Three-spin clusters in a Heisenberg magnet on an infinite chain of corner-sharing tetrahedra

Site i has spin sᵢ and spin vector Sᵢ (ħ = 1). H is the sum of h over all shifts of the site numbers by multiples of 3. Enclose the ground-state energy per cell, e₀, for
  (a) h = −S₁·S₂ − S₁·S₃ + 4S₁·S₄ + 4S₂·S₃ + 4S₂·S₄ + 4S₃·S₄, with all spins 1/2
  (b) h = 2S₁·S₂ + 2S₁·S₃ + 6S₁·S₄ + 5S₂·S₃ + 5S₂·S₄ + 5S₃·S₄, with all spins 1/2
  (c) h = 2S₁·S₂ + 2S₁·S₃ + 4S₁·S₄ + 4S₂·S₃ + 3S₂·S₄ + 3S₃·S₄, with all spins 1/2
  (d) h = S₁·S₂ + 2S₁·S₃ + 2S₁·S₄ + 4S₂·S₃ + 4S₂·S₄ + 4S₃·S₄, with all spins 1/2

(a) Giving each term its own lowest eigenvalue, e₀ ≥ −25/2. On the doublets of three spins ½, the swaps 2Sᵢ·Sⱼ + ½ act as reflections in mirrors 60° apart. So a cluster with couplings u, v, w has the levels −(u + v + w)/4 ± R/2, with R² = u² + v² + w² − uv − uw − vw, and a quartet at (u + v + w)/4. Translates of a term count as the same term. Split h into these parts:
  −S₁·S₂ ≥ −1/4
  −S₁·S₃ ≥ −1/4
  2S₁·S₄ + 2S₄·S₇ has R² = 4 + 4 − 4 = 4, minimum −2
  4S₂·S₃ + 4S₂·S₄ + 4S₃·S₄ has R² = 16 + 16 + 16 − 16 − 16 − 16 = 0, minimum −3
The shared terms add up: 2 + 2 = 4 for S₁·S₄. So e₀ ≥ −11/2 = −5.5.

For an upper bound, take the state, repeated every six sites, with
  the singlets S₂·S₃ = S₄·S₇ = S₅·S₆ = −3/4
A bond between separate factors of the state gives ⟨Sᵢᶻ⟩⟨Sⱼᶻ⟩. Two cells give e₀ ≤ [4·(−3/4) + 4·(−3/4) + 4·(−3/4)]/2 = −9/2 = −4.5.

Hence −5.5 ≤ e₀ ≤ −4.5, a gap of 22% of the trial energy's depth below the spectrum's mean (at 0). A ring of 12 sites gives −5.000 (uncertified).

(b) Term by term, e₀ ≥ −75/4. Split h into these parts:
  S₁·S₂ + S₁·S₃ + S₂·S₃ has R² = 1 + 1 + 1 − 1 − 1 − 1 = 0, minimum −3/4
  S₁·S₂ + S₁·S₄ + S₂·S₄ has R² = 0, minimum −3/4
  S₁·S₃ + S₁·S₄ + S₃·S₄ has R² = 0, minimum −3/4
  2S₁·S₄ + 2S₄·S₇ has R² = 4, minimum −2
  4S₂·S₃ + 4S₂·S₄ + 4S₃·S₄ has R² = 0, minimum −3
Here 1 + 1 = 2 for S₁·S₂, S₁·S₃; 1 + 4 = 5 for S₂·S₃, S₂·S₄, S₃·S₄; 1 + 1 + 2 + 2 = 6 for S₁·S₄. So e₀ ≥ −29/4 = −7.25.

For an upper bound, take the state, repeated every six sites, with
  the singlets S₂·S₃ = S₄·S₇ = S₅·S₆ = −3/4
Two cells give e₀ ≤ [5·(−3/4) + 6·(−3/4) + 5·(−3/4)]/2 = −6.

Hence −7.25 ≤ e₀ ≤ −6, a gap of 21% of the trial energy's depth below the spectrum's mean (at 0). A ring of 12 sites gives −6.750.

(c) Term by term, e₀ ≥ −27/2. Split h into these parts:
  (3/2)S₁·S₂ + (3/2)S₁·S₃ + (3/2)S₂·S₃ has R² = 9/4 + 9/4 + 9/4 − 9/4 − 9/4 − 9/4 = 0, minimum −9/8
  (1/2)S₁·S₂ + (1/2)S₁·S₄ + (1/2)S₂·S₄ has R² = 1/4 + 1/4 + 1/4 − 1/4 − 1/4 − 1/4 = 0, minimum −3/8
  (1/2)S₁·S₃ + (1/2)S₁·S₄ + (1/2)S₃·S₄ has R² = 0, minimum −3/8
  (3/2)S₁·S₄ + (3/2)S₄·S₇ has R² = 9/4 + 9/4 − 9/4 = 9/4, minimum −3/2
  (5/2)S₂·S₃ + (5/2)S₂·S₄ + (5/2)S₃·S₄ has R² = 25/4 + 25/4 + 25/4 − 25/4 − 25/4 − 25/4 = 0, minimum −15/8
Here 3/2 + 1/2 = 2 for S₁·S₂, S₁·S₃; 3/2 + 5/2 = 4 for S₂·S₃; 1/2 + 1/2 + 3/2 + 3/2 = 4 for S₁·S₄; 1/2 + 5/2 = 3 for S₂·S₄, S₃·S₄. So e₀ ≥ −21/4 = −5.25.

For an upper bound, take the state, repeated every six sites, with
  the singlets S₂·S₃ = S₄·S₇ = S₅·S₆ = −3/4
Two cells give e₀ ≤ [4·(−3/4) + 4·(−3/4) + 4·(−3/4)]/2 = −9/2 = −4.5.

Hence −5.25 ≤ e₀ ≤ −4.5, a gap of 17% of the trial energy's depth below the spectrum's mean (at 0). A ring of 12 sites gives −5.000.

(d) Term by term, e₀ ≥ −51/4. Split h into these parts:
  S₁·S₂ + S₁·S₃ + S₂·S₃ has R² = 0, minimum −3/4
  S₁·S₄ + S₂·S₄ has R² = 1 + 1 − 1 = 1, minimum −1
  S₁·S₃ + S₁·S₄ + S₃·S₄ has R² = 0, minimum −3/4
  3S₂·S₃ + 3S₂·S₄ + 3S₃·S₄ has R² = 9 + 9 + 9 − 9 − 9 − 9 = 0, minimum −9/4
Here 1 + 1 = 2 for S₁·S₃, S₁·S₄; 1 + 3 = 4 for S₂·S₃, S₂·S₄, S₃·S₄. So e₀ ≥ −19/4 = −4.75.

For an upper bound, take the state, repeated every six sites, with
  S₆ + S₇ (spin 1) and S₄ + S₅ (spin 1) coupled to spin 0, with scalar product −2
  the singlet S₂·S₃ = −3/4
In a group of sites at its largest spin p, Sᵢ acts as sᵢ/p times the group's spin, and an inner bond gives sᵢsⱼ. Two cells give e₀ ≤ [4·(−3/4) + 1/4 + 2·(−1/2) + 2·(−1/2) + 4·(−1/2) + 4·(−1/2) + 4·(1/4)]/2 = −31/8 = −3.875.

Hence −4.75 ≤ e₀ ≤ −3.875, a gap of 23% of the trial energy's depth below the spectrum's mean (at 0). A ring of 12 sites gives −4.106.